Uncertainty principles compared for a quartic potential in three dimensions

A particle in three dimensions has H = −∇² + V with V = r⁴/2 + 9r² − r/4 (ħ²/2m = 1). E₀ is its lowest energy. Find which inequalities for the kinetic energy T bound E₀, and how well.

Bounds are rounded outwards (lower ones down, upper ones up). Gaps and percentages come from the rounded numbers as printed.

The ground state has no node, so work among radial states. Here ∇²ψ = ψ″ + 2ψ′/r, with weight r².

The radial field r^q has divergence (q + 2)r^(q − 1), so Cauchy–Schwarz gives 4T⟨r^(2q)⟩ ≥ (q + 2)²⟨r^(q − 1)⟩². The power means ⟨r^k⟩^(1/k) grow with k.

Hardy, q = −1. T ≥ (1/4)⟨1/r²⟩, so H ≥ U = r⁴/2 + 9r² − r/4 + 1/(4r²), and
  r²(U − 14/5) = r⁶/2 + 9r⁴ − r³/4 − 14r²/5 + 1/4 = r(r − 2/5)²(r³/2 + 2r²/5 + 231r/25 + 3539/500) + (173/125)(r − 5/12)² + 391r/18750 + 7/720 ≥ 0
gives E₀ ≥ 14/5 = 2.8.

Coulomb, q = 0. With s = 1/⟨1/r⟩, T ≥ 1/s². But ⟨r⟩ ≥ s points the wrong way for −r/4, so the minimum of s⁴/2 + 9s² − s/4 + 1/s², about 5.911, is not shown to be a bound.

Heisenberg, q = 1. With s = √⟨r²⟩, T ≥ 9/(4s²), while ⟨r⁴⟩ ≥ s⁴, ⟨r²⟩ = s² and ⟨r⟩ ≤ s. So ⟨H⟩ ≥ F = s⁴/2 + 9s² − s/4 + 9/(4s²), and
  s²(F − 71/8) = s⁶/2 + 9s⁴ − s³/4 − 71s²/8 + 9/4 = (s − 7/10)²(s⁴/2 + 7s³/10 + 1947s²/200 + 3259s/250 + 225/49) + 2629s²/196000 + 7163s/175000 ≥ 0
gives E₀ ≥ 71/8 = 8.875.

Upper bound. The mean energy of any trial state is at least E₀. The state ψ = e^(−a²r²/2) has ⟨rⁿ⁺²⟩/⟨rⁿ⟩ = (n + 3)/(2a²) and ⟨r⟩ = 2/(√π·a), and kinetic energy 3a²/2. So ⟨H⟩ = 3a²/2 + 15/(8a⁴) + 27/(2a²) − 1/(2√π·a), which has a minimum near a = 1.76, and a = 7/4 gives E₀ ≤ 147/32 + 480/2401 + 216/49 − 2/(7√π) < 9.0407.

So 8.8750 ≤ E₀ ≤ 9.0407, a gap of 1.8% of the zero-point energy (9.04). Numerically (uncertified) E₀ ≈ 9.03877. On the same scale the lower bounds 2.8000 and 8.8750 miss it by 69% and 1.8%, and the upper by 0.021%.